Closed-form bounds for a benzenoid C₃₄H₂₀ hydrocarbon of eight rings in the Hubbard model

The molecule is C₃₄H₂₀, with the SMILES c1ccc2c(c1)ccc1c2ccc2c1c1ccccc1c1ccc3c4ccccc4ccc3c12. Its 34 carbons, numbered in that order, have one π orbital each, and the 41 bonds are 1–2–3–4–5–6, 7–8–…–34, 1–6, 4–10, 5–7, 9–14, 13–34, 15–20, 21–34, 24–33 and 25–30. The Hamiltonian is H = −t Σ hᵢⱼ + U Σ nᵢ↑nᵢ↓, where hᵢⱼ = Σσ (c†ᵢσ cⱼσ + h.c.) hops along a bond. Here t = 1 and U = 1, so energies are in units of t.

We bracket E₀, the lowest energy of this finite lattice model with 34 π electrons, from the bond graph and its spectrum. Working figures are rounded, while bounds come from interval arithmetic.

Bounds are rounded outwards (lower ones down, upper ones up), and working figures to the nearest. Gaps and percentages come from the printed bounds.

The graph is bipartite, with the 17 atoms 1, 3, 5, 8, 10, 12, 14, 16, 18, 20, 22, 24, 26, 28, 30, 32 and 34 on one sublattice and 17 on the other, so by Lieb's theorem the ground state has spin 0. Its adjacency matrix A has no zero eigenvalues, and the eigenvalues are ±x, where y = x² solves y¹⁷ − 41y¹⁶ + 758y¹⁵ − … − 3481 = 0. So x = 2.6248, 2.4271, 2.2840, 1.9583, 1.9351, 1.5656, 1.5455, 1.4685, 1.3767, 1.2754, 1.1011, 1 (twice), 0.8211, 0.6742, 0.5508 and 0.5108. Dropping the repulsion gives E₀ ≥ −2Σx ≥ −48.238.

Langer and Mattis's bound splits H − 8.5 by spin, into two copies of Tσ + 0.25Σsᵢ(nᵢσ − ½), where Tσ is one spin's hopping and sᵢ = 2nᵢ,−σ − 1 = ±1 is conserved. With s the diagonal matrix of those signs, each is at least −½tr√(A² + 0.0625 − 0.25(As + sA)). Changing sign on one sublattice reverses only the last term, so by concavity it can be dropped:
E₀ ≥ 8.5 − tr√(A² + 0.0625) ≈ 8.5 − 2(2.6367 + 2.4399 + 2.2976 + 1.9742 + 1.9512 + 1.5854 + 1.5656 + 1.4896 + 1.3992 + 1.2997 + 1.1291 + 2×1.0308 + 0.8583 + 0.7191 + 0.6049 + 0.5687) = −40.6616, and the certified bound is E₀ ≥ −40.662.

Counting closed walks avoids the eigenvalues. From tr A² = 82, Jensen's inequality gives E₀ ≥ 8.5 − 34√(41/17 + 0.0625) ≥ −44.982. The graph has 41 bonds, 62 two-bond paths, 97 three-bond paths, 14 three-armed stars and eight 6-cycles, so tr A⁴ = 2×41 + 4×62 = 330 and tr A⁶ = 2×41 + 12×62 + 6×97 + 12×14 + 12×8 = 1672. The Gauss rule with these moments of y = x² has nodes at the roots of 1124y² − 7447y + 7051, 1.1445 and 5.4809, with weights 24.0641 and 9.9359. It can only overestimate √(y + 0.0625), whose fourth derivative is negative, so E₀ ≥ −41.332, which recovers 84% of the 4.320 that Jensen lost.

From above, the free determinant has double occupancy 1/4 on each atom, so E₀ ≤ 8.5 − 2Σx ≤ −39.737.

The free determinant Φ can also be mixed with Σ(nᵢ↑ − ½)(nᵢ↓ − ½)Φ. Φ's bond orders pᵢⱼ = (sign A)ᵢⱼ run from 0.442 on 20–21 to 0.763 on 7–8. Before rounding, they have Σp⁴ = 5.715 over all pairs and Σp³ = 8.904 over bonds. By Wick's theorem the new state has norm² v = (34 + 2×5.715)/16 = 2.839, and lies (48.238 + 2×8.904)/(4v) = 5.816 above Φ. This two-state mixture has about −39.738 + 2.908 − √(2.908² + v), and gives E₀ ≤ −40.190.

With the two-state mixture, −40.662 ≤ E₀ ≤ −40.190, a gap of 1.2% of that state's binding energy from separate atoms. The ground state is also a trial state at any other U′, with energy E₀ + (U′ − 1)D, where D = Σ⟨nᵢ↑nᵢ↓⟩. Langer and Mattis's bound is −48.238 at U′ = 0 and −34.733 at U′ = 2, so (−34.733 + 40.190)/1 ≤ D ≤ (−40.190 + 48.238)/1. The mean double occupancy D/34 therefore lies between 0.160 and 0.237.